Ground state of a quantum tree with six Dirichlet ends

The wires are BC, BE, CD, FG, GI, GJ, LM, LN, CO, DO, IO, JO of length 1; AB, DF, FH, IL, JK, AO, AO of length 3. On each, the Hamiltonian is −d²/dx². At an end marked O, ψ = 0. At the vertices A to N, ψ is continuous and its outgoing slopes add up to zero. Bound the lowest level λ₁.

Bounds are rounded outwards (lower ones down, upper ones up), and the tabulated energies are rounded up. Gaps come from the printed bounds.

The total length is 33, and cutting BE, FH, IL, JK, LM or LN would isolate a part from O, so rearrangement onto an interval with one free end gives λ₁ ≥ π²/4356 ≥ 0.00226.

The torsion function w solves −w″ = 1. Its vertex values, named after the vertices, obey Σ(own − neighbour's)/ℓ = Σℓ/2, summed over a vertex's wires, of lengths ℓ:

6A − 2B = 27
−2A + 14B − 6C − 6E = 15
−2B + 6C − 2D = 3
−6C + 14D − 2F = 15
−2B + 2E = 1
−2D + 10F − 6G − 2H = 21
−2F + 6G − 2I − 2J = 3
−2F + 2H = 9
−6G + 14I − 2L = 15
−6G + 14J − 2K = 15
−2J + 2K = 9
−2I + 14L − 6M − 6N = 15
−2L + 2M = 1
−2L + 2N = 1

So (A, B, C, D, E, F, G, H, I, J, K, L, M, N) = (2910, 3087, 1892, 1962, 3296, 4923, 3820, 6804, 3164, 2746, 4627, 7553, 7762, 7762)/418.

wire | ℓ | w, with x from the first end | maximum | ∫w | ∫w²
AB | 3 | 1455/209 + 343x/209 − x²/2 | 8.308 at x = 343/209 | 23.77 | 188.7
BC | 1 | 3087/418 − 493x/209 − x²/2 | 7.385 at B | 6.04 | 37.2
BE | 1 | 3087/418 + x − x²/2 | 7.885 at E | 7.72 | 59.6
CD | 1 | 86/19 + 279x/418 − x²/2 | 4.749 at x = 279/418 | 4.69 | 22.0
DF | 3 | 981/209 + 807x/209 − x²/2 | 11.78 at F | 26.96 | 255.1
FG | 1 | 4923/418 − 447x/209 − x²/2 | 11.78 at F | 10.54 | 111.7
FH | 3 | 4923/418 + 3x − x²/2 | 16.28 at H | 44.33 | 660.5
GI | 1 | 1910/209 − 447x/418 − x²/2 | 9.139 at G | 8.44 | 71.4
GJ | 1 | 1910/209 − 865x/418 − x²/2 | 9.139 at G | 7.94 | 63.6
IL | 3 | 1582/209 + 5x − x²/2 | 18.07 at L | 40.71 | 580.3
JK | 3 | 1373/209 + 3x − x²/2 | 11.07 at K | 28.71 | 280.1
LM | 1 | 7553/418 + x − x²/2 | 18.57 at M | 18.40 | 338.7
LN | 1 | 7553/418 + x − x²/2 | 18.57 at N | 18.40 | 338.7
AO | 3 | 1455/209 − 343x/418 − x²/2 | 6.962 at A | 12.69 | 66.2
AO | 3 | 1455/209 − 343x/418 − x²/2 | 6.962 at A | 12.69 | 66.2
CO | 1 | 86/19 − 153x/38 − x²/2 | 86/19 at C | 2.35 | 7.2
DO | 1 | 981/209 − 1753x/418 − x²/2 | 4.694 at D | 2.43 | 7.7
IO | 1 | 1582/209 − 2955x/418 − x²/2 | 7.569 at I | 3.87 | 19.7
JO | 1 | 1373/209 − 2537x/418 − x²/2 | 6.569 at J | 3.37 | 14.9

For a positive function, the least value of −w″/w is a lower bound (Barta), so λ₁ ≥ 1/max w ≥ 0.05385. As a trial state, w gives λ₁ ≤ ∫w/∫w² ≈ 284.05/3189.5, at most 0.08906.

Grounding one more vertex (ψ = 0 there) gives a lowest level of at most λ₂. The new torsion function peaks at 18.53 for A, 295/16 for B, 202/11 for C, 181/10 for D, 18.49 for E, 125/8 for F, 14 for G, 17.34 for H, 12.81 for I, 16.65 for J, 17.95 for K, 14.70 for L, 15.00 for M and 15.00 for N. With I grounded it has A = 2031/295, B = 4221/590, C = 1252/295, D = 1203/295, E = 2258/295, F = 981/118, G = 1394/295, H = 756/59, J = 1287/295, K = 5229/590, L = 21/2, M = 11, N = 11 and peaks at H, so Barta gives λ₂ ≥ 0.0780.

The energy of w is 284.05/3189.5 ≈ 0.08906, and its variance is 33/3189.5 − 0.08906² ≈ 0.002415. Temple's inequality needs λ₂ above that energy, so 0.078 is of no use with w. Each further step solves −v″ = w and replaces w by v. The table gives its energy and variance, and Temple's bound both with λ₂ ≥ 0.078 and with λ₂ ≥ 0.114, which an exact count of levels proves.

step | upper | variance | lower, with 0.078 | with 0.114 | smaller gap/upper | time so far
1 | 0.08906 | 0.00242 | no bound | no bound | – | <1 ms
2 | 0.07762 | 0.0002951 | no bound | 0.06950 | 10% | 3 ms
3 | 0.074523 | 8.093×10⁻⁵ | 0.05124 | 0.07247 | 2.8% | 6 ms
4 | 0.073575 | 2.54×10⁻⁵ | 0.06783 | 0.07294 | 0.86% | 10 ms

With the bound on λ₂ at 1.55 times the last energy, this converges slowly. On a wire of length ℓ, a solution of energy k² is fixed by its end values, which allows an exact count. The number of levels below k² is Σ⌊kℓ/π⌋ plus the number of negative Gaussian pivots of the vertex matrix with diagonal Σ cot kℓ and off-diagonals −1/sin kℓ.

Here every kℓ is below π, so only the pivots count.

k | pivots, A to N | count
0.2702 | 2.85, 7.50, 8.96, 6.61, 1.26, 5.20, 8.13, 0.463, 5.99, 5.20, 0.585, 7.78, 1.81, 0.00066 | 0
0.2703 | 2.85, 7.50, 8.96, 6.60, 1.26, 5.20, 8.13, 0.463, 5.99, 5.20, 0.584, 7.77, 1.80, −0.00019 | 1

The count alone gives 0.073008 ≤ λ₁ ≤ 0.073063.